Freezing one spin at a time: a lower bound for a 12-site piece of the triangular lattice in the Hubbard model

The sites, with one orbital each, lie on a triangular grid:

 1   2           3
   4   5   6   7   8
         9      10
      11  12

The 17 nearest-neighbour bonds are 1–2, 4–5–6–7–8, 11–12, 1–4, 2–4, 2–5, 3–7, 3–8, 5–9, 6–9, 7–10, 8–10, 9–11 and 9–12. The Hamiltonian is H = −t Σ hᵢⱼ + U Σ nᵢ↑nᵢ↓, where hᵢⱼ = Σσ (c†ᵢσ cⱼσ + h.c.) hops along a bond. Here t = 1 and U = 4, so energies are in units of t.

We bound E₀, the lowest energy of this finite lattice model with 12 electrons, from below using only 12×12 matrices.

Bounds are rounded outwards (lower ones down, upper ones up), unless marked “about”. Gaps and percentages come from the printed numbers.

The one-electron levels are −3.072, −2.604, −2.089, −0.883, 0, 0.358, 1 (three times), 1.419, 1.871 and 2, so 12 free electrons close a shell below a gap of 0.642. Minimizing the one-body part and the interaction separately gives about −16.58. From above, the best determinant found, which breaks spin symmetry with |n↑ − n↓| up to 0.82, gives −6.165 and a Lanczos vector of spin 0 over 853,776 determinants gives E₀ ≤ −7.393, a correlation energy of 1.228.

Every multiplet has a state with six electrons of each spin. Write H = H↑ + H↓, where H↑ has the up spins' one-body terms and half of the interaction. The down electrons don't move in H↑ (a Falicov–Kimball model), so its minimum is found by freezing them on six sites, raising those by 2, and filling the lowest six levels. H↓ has the same minimum. There are 924 patterns, in 358 symmetry classes, and all were bounded in interval arithmetic in 0.02 s. These are the lowest eight and the highest two. A bond is cut if just one of its ends holds a frozen electron.

frozen on | equivalent patterns | bonds cut | moving electrons there | energy ≥
{2, 4, 7, 8, 9, 11} | 2 | 13 | 1.22 | −4.8634
{2, 4, 7, 8, 11, 12} | 1 | 11 | 1.30 | −4.7043
{2, 5, 7, 8, 9, 11} | 4 | 12 | 1.22 | −4.6499
{1, 2, 5, 7, 8, 9} | 2 | 12 | 1.12 | −4.5294
{2, 5, 7, 8, 11, 12} | 2 | 12 | 1.27 | −4.5250
{1, 5, 7, 8, 9, 11} | 2 | 13 | 1.10 | −4.5167
{2, 3, 4, 7, 9, 11} | 4 | 12 | 1.25 | −4.5104
{2, 4, 6, 8, 9, 11} | 2 | 12 | 1.29 | −4.4998
{3, 5, 6, 7, 9, 10} | 1 | 7 | not unique | −3.3506
{3, 5, 6, 7, 8, 9} | 2 | 6 | not unique | −3.2614

With {2, 4, 7, 8, 9, 11} frozen, the filled levels are −2.262, −1.591, −1.078, −0.532, 0 and 0.599, and the next is 2.082. No pattern cuts more than its 13 bonds. Before rounding, the filled levels add up to the table's first energy, so E₀ ≥ 2×(−4.8634) = −9.7268. That closes 75% of the distance from −16.58 to the upper bound and leaves 190% of the correlation energy.

Nothing yet makes the frozen and the moving electrons share one density, as the two spins do at Sᶻ = 0 in any multiplet. Adding Σ wᵢ(nᵢ↑ − nᵢ↓) to H↑ and subtracting it from H↓ leaves H unchanged, and keeps the halves mirror images. A moving electron now pays wᵢ and a frozen one −wᵢ. The table gives mean densities per spin and site for the pattern above, each rounded on its own, and tuned values of w, with w₁ = 0.

equivalent sites | frozen | moving | trial state | w
1 | 0 | 0.82 | 0.49 | 0
2, 4 | 1 | 0.21 | 0.54 | −0.06
3, 10 | 0 | 0.83 | 0.48 | 0.02
5 | 0 | 0.76 | 0.51 | 0.04
6 | 0 | 0.84 | 0.53 | 0.11
7 | 1 | 0.24 | 0.52 | −0.05
8 | 1 | 0.19 | 0.51 | −0.14
9 | 1 | 0.21 | 0.48 | −0.12
11, 12 | 1/2 | 0.44 | 0.47 | −0.07

lowest patterns now | bonds cut | filled levels' sum ≥ | Σw over the pattern | energy ≥
{1, 3, 5, 6, 10, 11} | 13 | −4.2601 | 0.12 | −4.3801
{2, 3, 5, 6, 10, 11} | 12 | −4.3166 | 0.06 | −4.3766
{2, 3, 4, 6, 10, 11} | 13 | −4.4117 | −0.04 | −4.3717
{1, 5, 6, 7, 8, 11} | 12 | −4.4755 | −0.11 | −4.3655
{1, 2, 3, 5, 6, 11} | 10 | −4.3235 | 0.04 | −4.3635
{2, 3, 4, 6, 9, 10} | 13 | −4.4530 | −0.09 | −4.3630

So E₀ ≥ 2×(−4.3801) = −8.7602, and the gap shrinks by 41%, to 111% of the correlation energy. For other U and electron numbers N the same steps give:

U | N | a lowest pattern at w = 0 | bonds cut | E₀ ≥ | with tuned w | E₀ ≤ (determinant)
−4 | 12 | {1, 3, 5, 6, 10, 11} | 13 | −33.727 | −32.797 | −30.986
0.5 | 12 | {2, 4, 8, 9, 11, 12} | 9 | −15.483 | −15.034 | −14.968
2 | 12 | {2, 4, 7, 8, 9, 11} | 13 | −12.623 | −11.457 | −10.239
8 | 12 | {2, 4, 7, 8, 9, 11} | 13 | −6.194 | −5.626 | −3.216
16 | 12 | {2, 4, 7, 8, 9, 11} | 13 | −3.328 | −3.141 | −1.621
4 | 6 | {3, 11, 12} | 4 | −14.177 | −13.487 | −12.390
4 | 8 | {1, 3, 10, 11} | 8 | −14.428 | −13.681 | −11.925
4 | 10 | {1, 2, 5, 8, 11} | 10 | −12.485 | −12.096 | −9.818
4 | 14 | {2, 3, 4, 5, 7, 8, 9} | 9 | −3.681 | −2.819 | −0.390
4 | 16 | {2, 3, 4, 5, 6, 7, 8, 9} | 6 | 4.536 | 5.059 | 6.773
4 | 18 | {1, 2, 3, 5, 6, 7, 8, 9, 10} | 5 | 13.861 | 14.767 | 15.652